A moment hierarchy for spins 2 on a ring of 5 linked tetrahedra

All 20 sites have spin s = 2. H = Σ J Sᵢ·Sⱼ over 35 bonds:
J = 2 on 1–20, 4–5, 8–9, 12–13, 16–17
J = 1 on 1–2, 1–3, 1–4, 2–3, 2–4, 3–4, 5–6, 5–7, 5–8, 6–7, 6–8, 7–8, 9–10, 9–11, 9–12, 10–11, 10–12, 11–12, 13–14, 13–15, 13–16, 14–15, 14–16, 15–16, 17–18, 17–19, 17–20, 18–19, 18–20, 19–20
It has 9.5×10¹³ states and 320 site symmetries. Enclose its ground-state energy E₀.

Bounds are rounded outwards (lower ones down, upper ones up). Gaps and percentages come from the printed bounds.

Luttinger–Tisza. As a matrix, J + diag(μ) ⪰ 0 for μ = 3 on {1,4,5,8,9,12,13,16,17,20} and 1 on {2,3,6,7,10,11,14,15,18,19}. Then H + ½Σ μSᵢ² is a sum of squares, and E₀ ≥ −½Σ μ s(s+1) = −½(10×3×6 + 10×1×6) ≥ −120.00. With s² instead, unentangled states have ⟨H⟩ ≥ −80.00.

Or split H into solvable pieces and their symmetry images, and add up the minima. S(A) sums the spins on the sites A:
  0.5 S(1,2,3,4)² ≥ 0; likewise S(5,6,7,8)², S(9,10,11,12)², S(13,14,15,16)² and S(17,18,19,20)²
  2 S₁·S₂₀ ≥ −2×2×(2 + 1) = −12; likewise S₄·S₅, S₈·S₉, S₁₂·S₁₃ and S₁₆·S₁₇
Subtract the squares' s(s+1) terms, 10×6 = 60. So E₀ ≥ −5×12 − 60 = −120.

Matrix-product states of spin 0 keeping 10, 30, 100 and 300 multiplets (9 s) certify E₀ ≤ −102.06, −103.24, −103.303 and −103.304. From below, minimize ⟨H⟩ over moments that obey ⟨O†O⟩ ≥ 0 for O in a growing span of operators, and two commutator conditions that any ground state meets. Quadratics are Sᵢ·Sⱼ, Sᵢ×Sⱼ and the symmetric traceless tensors SᵢᵃSⱼᵇ (also with i = j). Gaps are relative to the best trial energy, −103.304:
  the identity and the 20 spins, which is Luttinger–Tisza with the best μ (15 moments, <0.1 s): E₀ ≥ −120.00, gap 16%
  + quadratics on the 35 bonds (151 moments, 0.1 s): E₀ ≥ −104.49, gap 1.1%
  + quadratics on 65 pairs within distance 2 (330 moments, 0.3 s): E₀ ≥ −103.87, gap 0.55%
  + quadratics on all 190 pairs (727 moments, 2 s): E₀ ≥ −103.71, gap 0.39%
  + ⟨[H, Sᵢ·Sⱼ×Sₖ]⟩ = 0 (727 moments, 2 s): E₀ ≥ −103.69, gap 0.37%
  + ⟨[O†, [H, O]]⟩ ≥ 0 (727 moments, 6 s): E₀ ≥ −103.62, gap 0.31%
  + Sᵢ(Sⱼ·Sₖ) and Sᵢ·Sⱼ×Sₖ on connected sites (1704 moments, 9 s): E₀ ≥ −103.368, gap 0.062%
So −5.1684 ≤ E₀/20 ≤ −5.1652. Entanglement gains at least −80 + 103.304 = 23.304, and the enclosure's width, 0.064, is 0.27% of that.

The quadratics gain 16.29 in reaching −103.71. That bound falls to −104.41 (4% of the gain lost) without Sᵢ·Sⱼ, falls to −117.06 (82% of the gain lost) without Sᵢ×Sⱼ and barely changes without the tensors.

Uncertified mean ⟨Sᵢ·Sⱼ⟩ in the last relaxation (trial state in brackets), for 115 of the 190 pairs:
  distance 1: −0.02 (0.00) on 20 pairs like 1–2, −4.08 (−4.13) on 5 pairs like 1–4, −5.27 (−5.27) on 5 pairs like 1–20, −5.96 (−6.00) on 5 pairs like 2–3
  distance 2: 3.32 (3.37) on 10 pairs like 1–5, 0.02 (0.00) on 20 pairs like 1–18
  distance 3: −0.004 (0.00) on 20 pairs like 1–6
  distance 4: 2.74 (2.81) on 10 pairs like 1–9
  distance 5: 0.00 (0.00) on 20 pairs like 1–10
The pieces' gap of 16% arises as the trial state's unrounded correlations give 0.5 S(1,2,3,4)² ≈ 1.9 against 0 and 2 S₁·S₂₀ ≈ −10.5 against −12.

With ⟨H⟩ at most the trial energy, quadratics and commutators certify that in any ground state ⟨Sᵢ·Sⱼ⟩, averaged over the 20 pairs like 1–2, is in [−2.14, 0.01], which leaves its sign open. Likewise S(S+1) ≤ 3.3, so the total spin is at most 1.